The magnetization curve of the spin-(½, ½, 1, ½, ½) Heisenberg kagome strip

Each cell n ∈ ℤ has spins aₙ, bₙ, cₙ, dₙ and fₙ of lengths ½, ½, 1, ½ and ½ (ħ = 1), and

H = H₀ − h Sᶻ_total, with H₀ = Σₙ [aₙ·cₙ + bₙ·cₙ + cₙ·dₙ + cₙ·fₙ + aₙ·dₙ + bₙ·fₙ + 0.75 (dₙ·aₙ₊₁ + fₙ·bₙ₊₁)].

Bound M, the ground state's Sᶻ per cell, for h ≥ 0.

Bounds on energies, M and h are rounded outwards (lower ones down, upper ones up). Widths come from the printed bounds.

Let e(h) be the ground-state energy per cell. At h = 1.8, the translates of

K = a₁·c₁ + b₁·c₁ + c₁·d₁ + c₁·f₁ + a₁·d₁ + b₁·f₁ + 0.75 d₁·a₂ + 0.75 f₁·b₂ − 1.25 aᶻ₁ − 0.55 aᶻ₂ − 1.25 bᶻ₁ − 0.55 bᶻ₂ − 1.8 cᶻ₁ − 1.8 dᶻ₁ − 1.8 fᶻ₁

add up to H. The lowest sectors of K begin at −3.973 for total Sᶻ = 0 (50 states), −4.218 for 1 (41), −4.302 for 2 (22) and −3.915 for 3 (7). So e(1.8) ≥ −4.302.

Below, L ≤ e comes in the same way from clusters of up to nine spins, with the best added operator that cancels between translates. These are separate certificates, which are not printed, and L(1.8) = −4.201 improves on the bound from K. A matrix-product state with ⟨H₀⟩ ≤ ε and magnetization m (both rounded safely) gives e ≤ U = ε − hm, rounded up. Reversing all spins shows that M ≥ 0 for h > 0. A ground state at h is a trial state at h′, so (h′ − h)M ≤ U(h) − L(h′), and the best h′ on each side gives the last column. A cluster certificate proves M = 3 for h > 3.295.

h | ε | m | U | L | proved M
0 | −3.0641 | 0 | −3.0641 | −3.12 | within ±0.23
0.3 | −3.0641 | 0 | −3.0641 | −3.131 | 0 to 0.48
0.6 | −2.8974 | 0.3838 | −3.1276 | −3.206 | 0.01 to 0.78
0.9 | −2.6429 | 0.7178 | −3.2889 | −3.36 | 0.27 to 1.02
1.2 | −2.3718 | 1 | −3.5718 | −3.608 | 0.70 to 1.05
1.5 | −2.3718 | 1 | −3.8718 | −3.898 | 0.87 to 1.10
1.8 | −2.3718 | 1 | −4.1718 | −4.201 | 0.93 to 1.40
2.1 | −1.4089 | 1.4971 | −4.5528 | −4.589 | 1.17 to 1.84
2.4 | −0.2852 | 2 | −5.0852 | −5.103 | 1.65 to 2.04
2.7 | −0.2852 | 2 | −5.6852 | −5.697 | 1.94 to 2.07
3 | 0.0634 | 2.1165 | −6.2861 | −6.305 | 1.97 to 2.47
3.3 | 2.875 | 3 | −7.025 | −7.025 | 3

The trial states stay at m ≈ 0 from h = 0 to 0.3, but with U − L up to 0.0669 there, M is held only loosely. The trial state at h = 0 has, averaged over n, ⟨aₙ·cₙ⟩ = −0.670, ⟨bₙ·cₙ⟩ = −0.670, ⟨cₙ·dₙ⟩ = −0.670, ⟨cₙ·fₙ⟩ = −0.670, ⟨aₙ·dₙ⟩ = 0.130, ⟨bₙ·fₙ⟩ = 0.130, ⟨dₙ·aₙ₊₁⟩ = −0.429 and ⟨fₙ·bₙ₊₁⟩ = −0.429.

The trial states stay at m ≈ 1 (1/3 of saturation) from h = 1.2 to 1.8, but with U − L up to 0.0362 there, M is held only loosely. The trial state at h = 1.2 has, averaged over n, ⟨aᶻₙ⟩ = 0.312, ⟨bᶻₙ⟩ = 0.312, ⟨cᶻₙ⟩ = −0.250, ⟨dᶻₙ⟩ = 0.312, ⟨fᶻₙ⟩ = 0.312, ⟨aₙ·cₙ⟩ = −0.709, ⟨bₙ·cₙ⟩ = −0.709, ⟨cₙ·dₙ⟩ = −0.709, ⟨cₙ·fₙ⟩ = −0.709, ⟨aₙ·dₙ⟩ = 0.236, ⟨bₙ·fₙ⟩ = 0.236, ⟨dₙ·aₙ₊₁⟩ = −0.005 and ⟨fₙ·bₙ₊₁⟩ = −0.005.

The trial states stay at m ≈ 2 (2/3 of saturation) from h = 2.4 to 2.7, but with U − L up to 0.0178 there, M is held only loosely. The trial state at h = 2.4 has, averaged over n, ⟨aᶻₙ⟩ = 0.397, ⟨bᶻₙ⟩ = 0.397, ⟨cᶻₙ⟩ = 0.414, ⟨dᶻₙ⟩ = 0.397, ⟨fᶻₙ⟩ = 0.397, ⟨aₙ·cₙ⟩ = −0.233, ⟨bₙ·cₙ⟩ = −0.233, ⟨cₙ·dₙ⟩ = −0.233, ⟨cₙ·fₙ⟩ = −0.233, ⟨aₙ·dₙ⟩ = 0.245, ⟨bₙ·fₙ⟩ = 0.245, ⟨dₙ·aₙ₊₁⟩ = 0.104 and ⟨fₙ·bₙ₊₁⟩ = 0.104.

At h = 1.5, the rows 1.2 and 1.8 give (−3.608 + 3.8718)/0.3 ≤ M ≤ (−3.8718 + 4.201)/0.3. That interval depends on the cluster (a run of sites in the order a₁, b₁, c₁, d₁, f₁, a₂, …) as follows. The row a₁…b₂ beats the −4.302 of K on the same cluster, because K has only simple weights and no other added operator.

best of up to three clusters of each length, by the sum of both L | L(1.2) | L(1.8) | M(1.5) | width, as a part of saturation | time
a₁…b₂ | −3.659 | −4.279 | 0.70 to 1.36 | 22% | 0.2 s
a₁…c₂ | −3.625 | −4.205 | 0.82 to 1.12 | 10% | 1 s
first table (up to 9 spins) | −3.608 | −4.201 | 0.87 to 1.10 | 7.7% | 8 s

The rounded table can't prove an exactly flat plateau, but it limits how wide one can be. A state of magnetization M has ⟨H₀⟩ ≥ L + hM for every row of the first table. To be a ground state it must lie at or below every trial energy, which is possible only between the fields listed here for chosen values of M.

M | ⟨H₀⟩ ≥ | lowest h | highest h
0 | −3.12 | 0 | (−2.8974 + 3.12)/0.3838 ≤ 0.58
1 | −2.398 | (−2.398 + 2.6429)/(1 − 0.7178) ≥ 0.86 | (−1.4089 + 2.398)/(1.4971 − 1) ≤ 1.99
2 | −0.297 | (−0.297 + 1.4089)/(2 − 1.4971) ≥ 2.21 | (0.0634 + 0.297)/(2.1165 − 2) ≤ 3.10